Two-sided Dirac bounds for a quark with scalar confinement

In the continuum in three dimensions (ħ = c = 1, unit mass), the radial Dirac equations are G′ + κG/r = (1 + S + E − V)F and F′ − κF/r = (1 + S − E + V)G, with V = −0.3/r and S = 0.05√r. The less singular solution is taken at r = 0. Bound the lowest level above −1 for κ = −3, κ = 2 and κ = −4. Errors are relative to E.

Bounds are rounded outwards (lower ones down, upper ones up). Errors come from the printed numbers.

Eliminating F shows that Q = ∫[(G′ + κG/r)²/(1 + S + E − V) + (1 + S − E + V)G²] dr vanishes on an eigenfunction. Its denominator is positive for E > −1, as V ≤ S. Completing the square with any guess y(r) for −F/G gives Q ≥ ∫(1 + y²)(L − E)G² dr, where L = V + ((1 + S)(1 − y²) + y′ − 2κy/r)/(1 + y²). So E ≥ inf L. Since Q falls as E rises, any G with Q < 0 at a trial energy puts a level below it (Talman's minimax). Averages are taken in G². From a simple start, and with coefficients from convex optimization, each step adds the term that does best and can be rounded and proved in interval arithmetic, with near ties going to the shorter formula. A few of the others, picked by rank, are compared with it, using unrounded and uncertified optima. The tables give L at a few radii, the lower bound's error, and the time to round and prove it. Errors are measured from the middle of a validated node count's interval.

Take κ = −3.
1. With y = 0.15, L = V + (0.9775(1 + S) + 0.9/r)/1.0225 ≥ 1.1635, tightest at r ≈ 8.4.
2. Adding 1/(20 + r) removes 99% of the error. That gain would be 98% as large with r/√(400 + r²) and 53% with r e^(−0.5r). With y = 0.351 − 5.806/(20 + r), y′ + 6y/r = 2.106/r − 29.03(24 + r)/(r(20 + r)²) and L ≥ 1.170547, tightest at r ≈ 5.6 and 11.
A node count gives 1.1706075 < E < 1.1706076.
step | L(4) | L(6.3) | L(9.1) | L(12) | L(20) | error | time
1 | 1.1966 | 1.1681 | 1.1639 | 1.1699 | 1.1988 | 0.61% | 20 ms
2 | 1.170792 | 1.170557 | 1.170573 | 1.170551 | 1.17185 | 0.0052% | 0.1 s
G = r³ e^(−0.36r) has ⟨V + S⟩ ≈ 0.117145 and ⟨0.36²/(2.1721 + S − V)⟩ ≈ 0.054889, whose sum is below 0.1721, so E ≤ 1.1721 (0.13%). G = r³ e^(−0.536√(r² + 100)) has ⟨V + S⟩ ≈ 0.1159273 and ⟨(0.536r/√(100 + r²))²/(2.17072 + S − V)⟩ ≈ 0.0547853, whose sum is below 0.17072, so E ≤ 1.17072 (0.0096%). The Schrödinger equation gives about 1.17985, rest mass included, which these bounds exclude even without the node count.

Take κ = 2.
1. With y = −0.16, L = V + (0.9744(1 + S) + 0.64/r)/1.0256 ≥ 1.12, tightest at r ≈ 5.7.
2. Adding r/(1 + r) removes 98% of the error. That gain would be 99% as large with 1/(2 + r). With y = −3.03 + 3.273r/(1 + r), y′ − 4y/r = 12.12/r − 3.273(3 + 4r)/(1 + r)² and L ≥ 1.16995, tightest at r ≈ 10.
3. Adding r e^(−0.5r) removes 64% of the error. That gain would be 73% as large with r/√(25 + r²). With y = −3.3 + 3.5662r/(1 + r) + 0.061r e^(−0.5r), y′ − 4y/r = 13.2/r − 3.5662(3 + 4r)/(1 + r)² − 0.0305(6 + r)e^(−0.5r) and L ≥ 1.17054, tightest at r ≈ 5.8 and 12.
A node count gives 1.170866 < E < 1.170867.
step | L(3) | L(6.2) | L(9) | L(12) | L(20) | error | time
1 | 1.140 | 1.121 | 1.129 | 1.142 | 1.179 | 4.3% | 20 ms
2 | 1.17626 | 1.17083 | 1.17014 | 1.17031 | 1.18023 | 0.078% | 0.1 s
3 | 1.17513 | 1.17056 | 1.17070 | 1.17056 | 1.17494 | 0.028% | 0.2 s
G = r³ e^(−0.36r) has ⟨V + S⟩ ≈ 0.117145 and ⟨(5/r − 0.36)²/(2.1722 + S − V)⟩ ≈ 0.055048, whose sum is below 0.1722, so E ≤ 1.1722 (0.11%). G = r³ e^(−0.443√(r² + 36)) has ⟨V + S⟩ ≈ 0.1149772 and ⟨(5/r − 0.443r/√(36 + r²))²/(2.171 + S − V)⟩ ≈ 0.0560191, whose sum is below 0.171, so E ≤ 1.171 (0.011%).

Take κ = −4.
1. With y = 0.15, L = V + (0.9775(1 + S) + 1.2/r)/1.0225 ≥ 1.1939, tightest at r ≈ 11.
2. Adding e^(−0.05r) removes 99% of the error. That gain would be 99% as large with r e^(−0.02r). With y = 0.268 − 0.2095e^(−0.05r), y′ + 8y/r = 2.144/r + 0.010475(r − 160)e^(−0.05r)/r and L ≥ 1.199769, tightest at r ≈ 9.0 and 16.
A node count gives 1.1998547 < E < 1.1998548.
step | L(5) | L(8.6) | L(12) | L(15) | L(20) | error | time
1 | 1.2376 | 1.1977 | 1.1944 | 1.1994 | 1.2134 | 0.50% | 20 ms
2 | 1.20162 | 1.199773 | 1.199817 | 1.199789 | 1.199937 | 0.0071% | 0.2 s
G = r⁴ e^(−0.37r) has ⟨V + S⟩ ≈ 0.144218 and ⟨0.37²/(2.2013 + S − V)⟩ ≈ 0.057021, whose sum is below 0.2013, so E ≤ 1.2013 (0.12%). G = r⁴ e^(−0.527√(r² + 144)) has ⟨V + S⟩ ≈ 0.14419515 and ⟨(0.527r/√(144 + r²))²/(2.19989 + S − V)⟩ ≈ 0.05569332, whose sum is below 0.19989, so E ≤ 1.19989 (0.0029%).

Without the node counts, the best bounds above put E(2) − E(−3) between −0.00018 and 0.00046, which leaves the sign of this spin–orbit splitting open, and E(−4) − E(2) between 0.02876 and 0.02935.